Two electrons in an oblate quantum dot

Two electrons in a trap with frequencies 1, 1 and 3 have the relative Hamiltonian H = p² + ¼[x² + y² + 9z²] + λ/r on ℝ³, in oscillator units, with λ = 14. E₁ ≤ E₂ ≤ … are its singlet levels that are even in z, with angular momentum 0 about that axis.

Bounds, including ρ, are rounded outwards (lower ones down, upper ones up). Gaps come from the printed numbers.

At λ = 0, the levels 3(i + ½) + (j + 1), with i even and j = 0, 2, …, begin with 2.5 at (0, 0), 4.5 at (0, 2), 6.5 at (0, 4), 8.5 at (0, 6), 8.5 at (2, 0), 10.5 at (0, 8), 10.5 at (2, 2), 12.5 at (0, 10), 12.5 at (2, 4) and 14.5 at (0, 12). The tangent 14/r ≥ 21/3.09 − 7r²/3.09³ takes 0.9490 off each squared trap frequency, leaving modes 2.8374 and 0.2258. So E₁ ≥ 8.440 from 6.7961 + 0.5 × 2.8374 + 1 × 0.2258 and E₂ ≥ 8.892 from 6.7961 + 0.5 × 2.8374 + 3 × 0.2258.

Trial functions are rᵏ Y(l, m = 0) exp(−0.425r²), with θ the angle from the z axis and |l| ≤ k ≤ D. H sends rᵏ to [l(l + 1) − k(k + 1)]rᵏ⁻² + λrᵏ⁻¹ + (1.7k + 2.55)rᵏ + (−0.4725 + 2 cos²θ)rᵏ⁺², and between l = 0, 2 and 4, cos²θ has diagonal 1/3, 11/21, 39/77 and couplings √(4/45) and √(16/245).

Levels rise with λ, and if Eₙ₊₁ ≥ ρ, a state with mean η < ρ and variance σ² proves Eₙ ≥ η − σ²/(ρ − η). So start from E₁₀ ≥ 14.5, and raise λ while the Ritz value of E₉ (D = 28) stays under that.
λ | Ritz values just below η | η − σ²/(ρ − η) | from here on
4 | 10.86, 12.11, 12.56, 13.94 | 14.3663 − 0.00043/(14.5 − 14.3663) | E₉ ≥ 14.363
5 | 10.79, 11.34, 12.51, 13.03 | 14.2977 − 0.00044/(14.363 − 14.2977) | E₈ ≥ 14.29
7.75 | 10.32, 11.98, 12.53, 13.60 | 14.2002 − 0.00013/(14.29 − 14.2002) | E₇ ≥ 14.198
9 | 9.11, 10.82, 12.49, 13.02 | 14.0851 − 0.00017/(14.198 − 14.0851) | E₆ ≥ 14.083
11.75 | 8.41, 10.12, 11.85, 13.54 | 14.0333 − (9.7×10⁻⁶)/(14.083 − 14.0333) | E₅ ≥ 14.033
13 | 8.84, 10.56, 12.29 | 13.9870 − (8.8×10⁻⁵)/(14.033 − 13.9870) | E₄ ≥ 13.985

At λ = 14, take ρ = 13.985. On the lowest three Ritz vectors, each negative eigenvalue μ of H − ρ against (H − ρ)² gives one of Lehmann's lower bounds ρ + 1/μ, from E₃ down. E₁'s gap is relative to its Coulomb shift 6.67.
D | functions | E₃ | E₂ | E₁ | σ² for E₁ | gap | time
4 | 9 | [9.86, 16.07] | [−1.76, 13.17] | ≤ 9.761 | 3.3 | – | 7 ms
6 | 16 | [10.83, 14.79] | [8.99, 11.79] | ≤ 9.343 | 1.3 | – | 10 ms
8 | 25 | [11.16, 13.65] | [9.18, 11.22] | [−9.57, 9.22] | 0.45 | 282% | 10 ms
12 | 49 | [11.48, 12.78] | [10.57, 10.92] | [9.1657, 9.1741] | 0.024 | 0.13% | 20 ms
16 | 81 | [12.49, 12.64] | [10.8880, 10.8947] | [9.17258, 9.17274] | 0.00068 | 0.0024% | 40 ms
24 | 169 | [12.62588, 12.62611] | [10.8938148, 10.8938191] | [9.172706956, 9.172707003] | 2.2×10⁻⁷ | 7.0×10⁻⁷% | 0.11 s
Neither 4.5 nor 8.892 could have served as Temple's ρ for E₁. E₁'s trial state has weights 0.4812, 0.3541, 0.1255, 0.0316, 0.0063, 0.0011, 0.0002 in l = 0, 2, 4, 6, 8, 10, 12, and under 0.0001 in each other l.